Sharing out the kinetic energy in HeH₄⁵⁺ as a piece of the body-centred cubic lattice

Nuclei 1–5, of charges 1, 2, 1, 1, 1, are fixed at (0,3,1), (1,0,0), (1,2,0), (2,1,1) and (3,2,2), in units of 0.5/√3. An electron in ℝ³, at distances r₁, …, r₅ from them, has H = −½Δ − 1/r₁ − 2/r₂ − 1/r₃ − 1/r₄ − 1/r₅ in atomic units. How well do fragments of fewer than 5 nuclei bound its ground energy E from below?

Bounds are rounded outwards (lower ones down, upper ones up). Gaps, and the percentages of them closed, come from the printed bounds.

The point group is C₁, and no two sites are equivalent. The distances are
site | to 1 | to 2 | to 3 | to 4 | to 5
1 | 0 | 0.957 | 0.5 | 0.816 | 0.957
2 | 0.957 | 0 | 0.577 | 0.5 | 1
3 | 0.5 | 0.577 | 0 | 0.5 | 0.816
4 | 0.816 | 0.5 | 0.5 | 0 | 0.5
5 | 0.957 | 1 | 0.816 | 0.5 | 0

If H is an average of Hamiltonians with charges on fewer sites, E is at least the average of their ground energies, since H's ground state is a trial state for each of these fragments. Single atoms do best with charge 6 each and the weights 1/6, 1/3, 1/6, 1/6 and 1/6, which gives E ≥ −18. For more sites, a search with linear programs picks weights, and charges in steps of 0.5. Beyond pairs it skips some sets of sites, favouring the most spread out. Pairs are certified in spheroidal coordinates, larger fragments by Birman–Schwinger.

With nearest-neighbour pairs:
−½Δ − 4/r₁ − 4/r₃ (sites 0.5 apart) ≥ −17.643, weight 1/4
−½Δ − 4/r₂ − 1/r₄ (sites 0.5 apart) ≥ −9.968, weight 1/4
−½Δ − 4/r₂ − 1.5/r₄ ≥ −11.021, weight 1/4
−½Δ − 1.5/r₄ − 4/r₅ (sites 0.5 apart) ≥ −11.021, weight 1/4
The charges add up: (1/4)(4) = 1 on {1}; (1/4)(4) + (1/4)(4) = 2 on {2}; (1/4)(4) = 1 on {3}; (1/4)(1) + (1/4)(1.5) + (1/4)(1.5) = 1 on {4}; (1/4)(4) = 1 on {5}. So E ≥ −(1/4)(17.643) − (1/4)(9.968) − (1/4)(11.021) − (1/4)(11.021) ≥ −12.414.

With all pairs:
−½Δ − 3/r₁ − 3/r₂ (sites 0.957 apart) ≥ −8.371, weight 1/5
−½Δ − 3.5/r₁ − 3.5/r₂ ≥ −10.586, weight 4/35
−½Δ − 3.5/r₂ − 3.5/r₅ (sites 1 apart) ≥ −10.371, weight 2/7
−½Δ − 2.5/r₃ − 2.5/r₄ (sites 0.5 apart) ≥ −8.387, weight 2/5
The charges add up: (1/5)(3) + (4/35)(3.5) = 1 on {1}; (1/5)(3) + (4/35)(3.5) + (2/7)(3.5) = 2 on {2}; (2/5)(2.5) = 1 on {3}; (2/5)(2.5) = 1 on {4}; (2/7)(3.5) = 1 on {5}. So E ≥ −(1/5)(8.371) − (4/35)(10.586) − (2/7)(10.371) − (2/5)(8.387) ≥ −9.202.

With triples:
−½Δ − 2/r₁ − 2/r₂ − 2/r₄ (sites 0.957, 0.816, 0.5 apart) ≥ −8.323, weight 1/2
−½Δ − 2/r₂ − 2/r₃ − 2/r₅ (sites 0.577, 1, 0.816 apart) ≥ −8.026, weight 1/2
The charges add up: (1/2)(2) = 1 on {1}; (1/2)(2) + (1/2)(2) = 2 on {2}; (1/2)(2) = 1 on {3}; (1/2)(2) = 1 on {4}; (1/2)(2) = 1 on {5}. So E ≥ −(1/2)(8.323) − (1/2)(8.026) ≥ −8.175.

With quadruples:
−½Δ − 1.5/r₁ − 2.5/r₂ − 1.5/r₃ − 2/r₅ (sites 0.957, 0.5, 0.957, 0.577, 1, 0.816 apart) ≥ −10.164, weight 2/9
−½Δ − 2/r₁ − 2/r₂ − 1.5/r₄ − 0.5/r₅ (sites 0.957, 0.816, 0.957, 0.5, 1, 0.5 apart) ≥ −7.849, weight 1/3
−½Δ − 1.5/r₂ − 1.5/r₃ − 1/r₄ − 1/r₅ (sites 0.577, 0.5, 1, 0.5, 0.816, 0.5 apart) ≥ −6.608, weight 1/9
−½Δ − 1.5/r₂ − 1.5/r₃ − 1.5/r₄ − 0.5/r₅ ≥ −7.048, weight 1/9
−½Δ − 2/r₂ − 1.5/r₃ − 1/r₄ − 1/r₅ ≥ −7.685, weight 2/9
The charges add up: (2/9)(1.5) + (1/3)(2) = 1 on {1}; (2/9)(2.5) + (1/3)(2) + (1/9)(1.5) + (1/9)(1.5) + (2/9)(2) = 2 on {2}; (2/9)(1.5) + (1/9)(1.5) + (1/9)(1.5) + (2/9)(1.5) = 1 on {3}; (1/3)(1.5) + (1/9)(1) + (1/9)(1.5) + (2/9)(1) = 1 on {4}; (2/9)(2) + (1/3)(0.5) + (1/9)(1) + (1/9)(0.5) + (2/9)(1) = 1 on {5}. So E ≥ −(2/9)(10.164) − (1/3)(7.849) − (1/9)(6.608) − (1/9)(7.048) − (2/9)(7.685) ≥ −8.101.

All 5 nuclei together, with 8 Sturmian shells each, give −7.983 ≤ E ≤ −7.968 in 1.8 s. Gaps are measured from −7.968.
fragments | site sets tried | lower | gap/(−E) | previous gap closed | added time
atoms | 5 | −18 | 126% | – | –
nearest-neighbour pairs | 4 | −12.414 | 56% | 56% | 0.4 s
all pairs | 10 | −9.202 | 15% | 72% | 0.4 s
triples | 7 | −8.175 | 2.6% | 83% | 10 s
quadruples | 4 | −8.101 | 1.7% | 36% | 27 s

By weight, the chosen pairs are 0.786 apart, against 0.712 over all 10 pairs. Searching again without one pair takes −9.202 to −9.492 for {2,5}, −9.247 for {1,2} and −9.233 for {3,4}. The pair bound lets each fragment choose its own state, with these uncertified moments:
state | ⟨−½Δ⟩ | ⟨1/r⟩ at 1 | ⟨1/r⟩ at 2 | ⟨1/r⟩ at 3 | ⟨1/r⟩ at 4 | ⟨1/r⟩ at 5
{1,2}, charges 3, 3 | 4.36 | 2.12 | 2.12 | – | – | –
{1,2}, charges 3.5, 3.5 | 5.58 | 2.31 | 2.31 | – | – | –
{2,5}, charges 3.5, 3.5 | 5.50 | – | 2.27 | – | – | 2.27
{3,4}, charges 2.5, 2.5 | 5.24 | – | – | 2.72 | 2.72 | –
all 5 | 3.5 | 1.40 | 2.19 | 2.08 | 2.21 | 1.37
On average they pay 5.18 of kinetic energy for 14.4 of attraction, where the real state pays 3.5 for 11.5.